A moment bootstrap for the Hubbard model on the ladder with decorated rungs at n = 1

Spin-½ electrons move on an infinite one-dimensional lattice with sites A, B and C in each cell. Each cell's bonds, with the far end's cell offset in brackets, are of two types:
  α (legs): A–A(1), C–C(1), with t = 1
  β (rungs): A–B, B–C, with t = 0.5
Coordination numbers are 3 for A and C, and 2 for B.

  H = −Σ_bonds t T_ij + Σ_sites (U/2) q_i²,

with T_ij = Σ_σ (c†_iσ c_jσ + h.c.) and q_i = n_i − 1. Here U = 5. There is n = 1 electron per site, and e is the ground-state energy per site. Which families of operators raise the lower bound on e most?

Bounds on e are rounded outwards (lower ones down, upper ones up). Gaps and percentages come from the rounded bounds.

For any operators O_a, the matrix ⟨O_a† O_b⟩ is positive semidefinite. The expectation values (moments) of a ground state averaged over the symmetries of H, particle–hole included, obey this. So the least energy of all symmetric moments that do, and that have the given density, is a lower bound, which a sum of squares certifies. Sites are named by position, so B1 is site B of cell 1. The equations of motion
  [c↑(A1), H] = −[c↑(A0) + c↑(A2)] + 5(n↓(A1) − ½) c↑(A1) − 0.5 c↑(B1),
  [c↑(B0), H] = −0.5 [c↑(A0) + c↑(C0)] + 5(n↓(B0) − ½) c↑(B0)
suggest which O to try.

Positive density matrices on single bonds, kept throughout, give e ≥ −1.1085. At that optimum the amplitudes g = ⟨c†_i↑ c_j↑⟩ around site A have Σg² = 3 × 0.424² ≈ 0.539, above Pauli's limit ⟨n↑⟩(1 − ⟨n↑⟩) = 0.500 × 0.500 ≈ 0.250. Operators are taken from windows: those of radius 0 to 2, counted in bonds, around the sites A0 A1 A2 A3 A4 A5 A6 A7 hold 8, 18 and 30 sites. Taking as O every c_i and c†_i in the largest window gives −0.8861. That optimum has Σg² = 2 × 0.272² + 0.271² ≈ 0.221. The site is empty, spin up, spin down or doubly occupied with probabilities 0.040, 0.460, 0.460 and 0.040, for which Cauchy–Schwarz allows 0.460(√0.040 + √0.040)² ≈ 0.074, so no state has these moments. Adding b_iσ = (2n_i,−σ − 1)c_iσ gives −0.4904. With windows of radius 0, 1 and 2 this bound is −0.7557, −0.5171 and −0.4904.

Upper bounds come from trial states. Uncorrelated sites, filled at random so as to minimize just the on-site terms, have energy 0. A Hartree–Fock state in a doubled cell (local spins up to 0.48, hardly any net spin) gives e ≤ −0.3174. Matrix-product states of bond dimension 16, 40 and 100 give e ≤ −0.3711, −0.3764 and −0.3788. A gap is the distance from a lower bound to −0.3788, relative to the energy 0.3788 gained over the uncorrelated sites.

Each round now tries every remaining family and keeps the best. One-site operators fill the window of radius 2, and the others that of radius 1, which has 17 bonds. Here a pair i, j is a bond; a triple i, j, k is any three connected sites; l is two bonds from i; S is the spin. Adjoints and all spin components are included. The 4-site ρ is the density matrix of the sites A0 A1 B1 A2. A ground state also has ⟨[H, O]⟩ = 0, which is tried for number-conserving O of low degree whose equation needs no new moments. Trials above a size limit were skipped. Each entry is the rise of the rounded lower bound, in percent of the distance 0.1116 from −0.4904 to the upper bound, and 0 stands for anything under 0.05.
family | new moments at first | round 1 | round 2 | round 3 | round 4 | round 5
{n_i, n_i², S_i, c†_i c_j} | 258 | 0 | 0 | 0 | 0 | not tried
{c_i c_i, c_i c_j} | 85 | 0 | 0 | 0 | 0 | 0
q_i c_j | 142 | 14.9 | 0.4 | 0.4 | 0.4 | not tried
S_i c_j | 178 | 52.0 | kept | kept | kept | kept
c†_i c_j c_j | 141 | 4.3 | 0.3 | 0.5 | 0.3 | not tried
S_i S_j | 67 | 0 | 0 | 0 | 0 | 0
q_i q_j | 25 | 0 | 0 | 0 | 0 | 0
S_i b_j | 178 | 31.9 | 8.8 | kept | kept | kept
c†_i c_j c_k | 1213 | 10.5 | not tried | not tried | not tried | not tried
c_i c_j c_k | 126 | 0 | 0 | 0 | 0 | 0
S_i c_l | 318 | 19.1 | 7.8 | 8.9 | kept | kept
4-site ρ | 256 | 21.3 | 3.7 | 3.8 | 0.7 | kept
⟨[H, O]⟩ = 0 | 0 | 0 | 0.3 | 0.2 | 0.3 | 0.4
Most of what S_i b_j offered in round 1 is also supplied by S_i c_j. Most of what 4-site ρ offered in round 1 is also supplied by S_i c_j.

In the ladder each row adds to those above it. The last columns are some uncertified means at one optimum. Sums and limits use their unrounded values.
added | moments | largest matrix | seconds for this solve alone | lower bound | gap | q_i² on A and C | T_ij on α | T_ij on β | S_i·S_j on α | S_i·S_j on β | Σg² | its Cauchy–Schwarz limit
bonds only | 14 | 4 | <0.1 | −1.1085 | 193% | 0.235 | 1.696 | 1.696 | −0.574 | −0.574 | 0.539 | 0.180
c_i | 34 | 30 | <0.1 | −0.8861 | 134% | 0.081 | 1.088 | 1.083 | −0.690 | −0.690 | 0.221 | 0.074
b_i | 78 | 60 | <0.1 | −0.4904 | 29% | 0.154 | 0.907 | 0.539 | −0.482 | −0.509 | 0.121 | 0.130
S_i c_j | 256 | 94 | 0.2 | −0.4324 | 14% | 0.170 | 0.882 | 0.494 | −0.338 | −0.234 | 0.112 | 0.141
S_i b_j | 543 | 128 | 0.8 | −0.4226 | 12% | 0.174 | 0.881 | 0.488 | −0.340 | −0.233 | 0.112 | 0.144
S_i c_l | 1173 | 176 | 4 | −0.4127 | 8.9% | 0.172 | 0.873 | 0.460 | −0.341 | −0.205 | 0.108 | 0.143
4-site ρ | 1395 | 176 | 5 | −0.4119 | 8.7% | 0.173 | 0.872 | 0.463 | −0.338 | −0.207 | 0.108 | 0.143
⟨[H, O]⟩ = 0 | 1395 | 176 | 5 | −0.4114 | 8.6% | 0.169 | 0.870 | 0.441 | −0.340 | −0.209 | 0.107 | 0.141
A spin with three neighbours has Σ_j S_i·S_j ≥ −1.25. In the row 'b_i', site A holds a spin with probability 0.846, which allows −1.058, yet the sum is −1.473. The later rows respect this to 0.01 at that site.

From the bound −0.4114 after round 5, leaving out c_i costs 0.0315; b_i costs 0.0217; S_i b_j costs 0.0109; S_i c_j costs 0.0088; S_i c_l costs 0.0068; 4-site ρ costs 0.0010; ⟨[H, O]⟩ = 0 costs 0.0005.

The gap 0.0326 of the best bound splits among the terms of H by the difference of their uncertified means:
term | coefficient per site | mean in the bound | in the best trial state | part of the gap
q_i² on A and C | 5/3 | 0.1694 | 0.1605 | −0.0148
q_i² on B | 5/6 | 0.0397 | 0.0405 | 0.0007
T_ij on α bonds | −2/3 | 0.8698 | 0.8259 | 0.0293
T_ij on β bonds | −1/3 | 0.4407 | 0.3888 | 0.0173
These approximate parts add up to 0.0325.

Result: −0.4114 ≤ e ≤ −0.3788, a gap of 8.6%. The best mean-field energy found, −0.3174, is too high by 0.0614 to 0.0940.